SU(3) fermions at fillings 1/3, 2/3 and 3/2 of the n = 1 Landau level, with dipolar repulsion

Fermions with three degenerate flavours on the infinite plane are confined to the n = 1 Landau level, with ν particles per flux quantum. Lengths are in magnetic lengths. Parallel dipoles stand side by side in a frozen Gaussian transverse state with oscillator length 0.15. The net contact term is tuned to zero, and the rest falls as 1/r³. The pair potential is v(r) = (4/√π) ∫₀^∞ s² exp(−s²r²) ds/(1 + 0.045s²)^(3/2). The level's form factor is F = 1 − (1/2)x, with x = k². We bound ε, the least interaction energy per particle less the uniform mean field, over all flavour states, in this projected model.

Bounds are rounded outwards: lower ones and their terms down, and upper ones (the trial states' energies) up. Gaps and percentages come from the printed numbers.

The guiding centres Rⱼ have a structure factor s = ⟨|Σⱼ exp(ik·Rⱼ)|²⟩/N ≥ 0, averaged over angles and without the mean density's peak. Write x = k² and [f] = ∫s f exp(−x/2) dx. A particle has on average aₘ = 2ν − 2(−1)ᵐ + [Lₘ] ≥ 0 partners of relative angular momentum m, with Laguerre's Lₘ(x). Swapping a pair's flavours gives −(−1)ᵐ, so the SU(3) generators' structure factor, also nonnegative, has moments [Lₘ]′ = 16/3 − (4/3)aₘ for even m and −16/3 + (2/3)aₘ for odd m. With U = (1 − (1/2)x)² v̂/(4π), ε = ε₀ + [U]/2, where ε₀ = −½∫U exp(−x/2) dx = −1.84193, rounded down. Since s ≥ 0, any W ≤ U has [W] ≤ [U], and any Y ≥ 0 has [Y] ≥ 0. A certificate is a W whose moment the constraints bound from below. Interval arithmetic proves each inequality for all x > 0.

ν = 1/3.
W = 0.86L₀ + 0.01L₁ + 0.85L₂ + 0.06L₃ = 1.78 − 1.89x + 1.03x²/2 − 0.06x³/6 ≤ U

x | 0.5 | 1 | 2.5 | 4 | 7 | 9.5 | 15
U | 1.313 | 0.554 | 0.125 | 1.860 | 10.44 | 21.87 | 58.01
W | 0.963 | 0.395 | 0.118 | 1.820 | 10.36 | 21.73 | 55.56

So [W] = 3.28 − 3.56ν + 0.86a₀ + 0.01a₁ + 0.85a₂ + 0.06a₃, and ε ≥ −1.8420 + 1.0466 = −0.7954.

ν = 2/3.
W = 0.83L₀ + 0.83L₂ + 0.05L₃ = 1.71 − 1.81x + 0.98x²/2 − 0.05x³/6 ≤ U

x | 0.5 | 1 | 2.3 | 4 | 7 | 13.3
U | 1.313 | 0.554 | 0.045 | 1.860 | 10.44 | 45.40
W | 0.926 | 0.382 | 0.038 | 1.777 | 10.19 | 44.71

So [W] = 3.22 − 3.42ν + 0.83a₀ + 0.83a₂ + 0.05a₃, and ε ≥ −1.8420 + 0.4700 = −1.3720.

ν = 3/2. No short certificate was found that gains much.

Upper bounds come from Hartree–Fock states with full flavours and one partly filled. Uniform occupation f of a flavour gives its particles fε₀. Two crystals that converged poorly are left out.

State | ν = 1/3 | ν = 2/3 | ν = 3/2
uniform occupation | −0.613 | −1.227 | −1.534
stripes | −0.701 (period 4.9) | −1.271 (period 4.9) | −1.558 (period 5)
triangular Wigner crystal | −0.702 | −1.272 (of holes) | −1.549
triangular crystal of 2-particle bubbles | −0.704 | −1.273 (of holes) | −1.558
triangular crystal of 3-particle bubbles | – | – | −1.555

Optimized lower bounds follow, first from the pair constraints up to a given m, and last with one group of them left out.

Constraints | ν = 1/3 | ν = 2/3 | ν = 3/2 | Time
s ≥ 0 alone | −1.842 | −1.842 | −1.842 | –
m ≤ 1 | −1.842 | −1.842 | −1.842 | 0.03 s
m ≤ 3 | −0.785 | −1.363 | −1.842 | 0.05 s
m ≤ 5 | −0.785 | −1.363 | −1.842 | 0.06 s
m ≤ 7 | −0.785 | −1.363 | −1.842 | 0.08 s
m ≤ 11 | −0.783 | −1.363 | −1.842 | 0.2 s
m ≤ 15 | −0.783 | −1.363 | −1.842 | 0.2 s
m ≤ 19 | −0.783 | −1.362 | −1.842 | 0.2 s
m ≤ 18 without aₘ ≥ 0 | −1.842 | −1.842 | −1.842 | –
m ≤ 19 without the flavour channel | −0.783 | −1.362 | −1.842 | –

With gaps relative to the best trial energy:
At ν = 1/3, −0.783 ≤ ε ≤ −0.704 (11%); at maximal polarization, the pair constraints of the one partly filled flavour give ε ≥ −0.780.
At ν = 2/3, −1.362 ≤ ε ≤ −1.273 (7.0%); at maximal polarization, the pair constraints of the one partly filled flavour give ε ≥ −1.311.
At ν = 3/2, −1.842 ≤ ε ≤ −1.558 (18%); at maximal polarization, the pair constraints of the one partly filled flavour give ε ≥ −1.584.

The first amplitudes at the relaxations' optima are uncertified, and 0 means under 0.0005. They're left out for ν = 3/2.

m | 0 | 1 | 2 | 3 | 4 | 5 | 6 | 7
pseudopotential Vₘ | 1.16 | 0.191 | 0.973 | 0.132 | 0.0457 | 0.0241 | 0.0154 | 0.0110
ν = 1/3: aₘ with pair constraints | 0 | 0 | 0 | 0 | 0.49 | 5.37 | 0.11 | 0
in the best trial state | 0 | 1.04 | 0 | 0.37 | 0 | 1.08 | 0 | 1.63
ν = 2/3: aₘ with pair constraints | 0 | 2.24 | 0 | 0 | 4.31 | 1.59 | 0 | 0.48
in the best trial state | 0 | 2.52 | 0 | 2.19 | 0 | 2.54 | 0 | 2.81